The transverse-field Ising model on a polyhedron of 6 triangles and 6 quadrilaterals, at Γ = 4

With Pauli matrices on 11 sites, H = C − Γ Σ Xᵢ and C = Σ J ZᵢZⱼ over 21 bonds:
J = 1 on 2–4, 2–9, 3–4, 3–9, 4–5, 4–6, 5–11, 6–11, 8–9, 8–11, 9–10, 10–11
J = −1 on 1–2, 1–5, 1–10, 2–3, 3–7, 5–6, 6–7, 7–8, 8–10
Bound the lowest energy E₀.

Bounds are rounded outwards (lower ones down, upper ones up), and the values g(b) are rounded down before they are summed. Errors come from the printed bounds.

C is least, −21, in 2 configurations, such as {1,2,3,5,6,7,8,10} down. So −21 − 11×4 = −65 ≤ E₀ ≤ −44, the energy with every X = 1. Give each site half of its bonds' energy, of size at most ½Σ|J|. Xᵢ anticommutes with that, so E₀ ≥ −2×√(4² + 1.5²) − 9×√(4² + 2²) ≥ −48.794.

No off-diagonal element is positive, so E₀ ≥ min Hψ/ψ over configurations, for any ψ > 0 (Barta). Take ψ = r^(C/2) with r = 0.879. If flipping site i raises C by 2bᵢ, then Hψ/ψ = Σ g(bᵢ) with g(b) = −b/2 − 4×0.879ᵇ, which is at least −4.388 at b = 4, −4.217 at 3, −4.091 at 2, −4.016 at 1, −4 at 0, −4.051 at −1, −4.178 at −2, −4.39 at −3, −4.701 at −4. The worst configuration at each value of C:
C | configurations | down spins of the worst | Hψ/ψ
−21 | 2 | {1,2,3,5,6,7,8,10} | 9g(4) + 2g(3) ≥ −47.926
−15 | 4 | {1,2,3,5,6,8,10} | 6g(4) + g(3) + 3g(2) + g(−3) ≥ −47.208
−13 | 18 | {1,2,3,5,6,7,8} | 5g(4) + g(3) + 3g(2) + g(1) + g(−4) ≥ −47.147
−11 | 12 | {2,3,5,6,7,8} | 3g(4) + g(3) + 5g(2) + g(−1) + g(−2) ≥ −46.065
−9 | 50 | {2,3,5,6,8,10} | 3g(4) + 6g(2) + 2g(−3) ≥ −46.49
−7 | 144 | {1,4,9} | 3g(4) + g(3) + 3g(2) + 2g(0) + g(−3) + g(−4) ≥ −46.745
−5 | 162 | {1,2,3,6,7,8} | 2g(4) + g(3) + 4g(2) + g(0) + g(−1) + 2g(−4) ≥ −46.81
−3 | 232 | {1,4,6,9} | 2g(4) + 3g(2) + g(1) + g(0) + 3g(−2) + g(−3) ≥ −45.989
−1 | 318 | {1,4,7,9} | 2g(4) + 2g(2) + 4g(0) + 2g(−3) + g(−4) ≥ −46.439
1 | 372 | {1,4} | g(4) + g(3) + 2g(2) + 3g(0) + g(−2) + g(−3) + 2g(−4) ≥ −46.757
3 | 382 | {1,3,6,7,8} | g(3) + 3g(2) + 3g(0) + g(−3) + 3g(−4) ≥ −46.983
5 | 204 | {1,3,4} | 2g(2) + g(1) + 2g(0) + 4g(−2) + g(−3) + g(−4) ≥ −46.001
7 | 78 | {1,4,7} | g(4) + 4g(0) + 2g(−2) + 2g(−3) + 2g(−4) ≥ −46.926
9 | 56 | {1} | g(3) + 3g(0) + 3g(−2) + g(−3) + 3g(−4) ≥ −47.244
11 | 12 | {1,2,7} | g(2) + g(−1) + 6g(−2) + g(−3) + 2g(−4) ≥ −47.002
15 | 2 | {1,7} | 6g(−2) + 2g(−3) + 3g(−4) ≥ −47.951
So Barta's bound is E₀ ≥ −47.951.

The eigenvector certifies −45.56852 ≤ E₀ ≤ −45.56851. It has mean X ≈ 0.95, and weight ≈ 0.021 on the 2 minima of C. Optimized Barta and Rayleigh bounds, with sizes counted after symmetry, and errors from that upper end relative to the 1.56851 that it gains below −44:
  log ψ ∝ C (1 parameter): −47.932 (151%) and −45.525 (2.8%)
  a weight per bond (3 parameters): −47.557 (127%) and −45.526 (2.7%)
  + ZᵢZⱼ at distance 2 (8 parameters): −45.999 (27%) and −45.5662 (0.15%)
  + all ZᵢZⱼ (10 parameters): −45.771 (13%) and −45.56802 (0.031%)
  + any function of each bᵢ (15 parameters): −45.631 (4.0%) and −45.56840 (<0.01%)
Minimizing ⟨H⟩ subject only to ⟨O†O⟩ ≥ 0 needs no enumeration. It gives −45.636 (4.3%; 33 moments) with O spanned by 1 and single Paulis, −45.636 (4.3%; 68 moments) with bond ZZ too and −45.5715 (0.19%; 421 moments, 0.6 s) with all bond strings.

The two simple lower bounds at other fields, each retuned:
Γ | anticommutation ≥ | r | Barta ≥ | E₀ ≤
0.25 | −21.19 | 0.44 | −21.13 | −21.09
1 | −23.74 | 0.651 | −23.17 | −22.46
3 | −39.16 | 0.8428 | −38.22 | −35.37
10 | −112.01 | 0.9503 | −111.57 | −110.55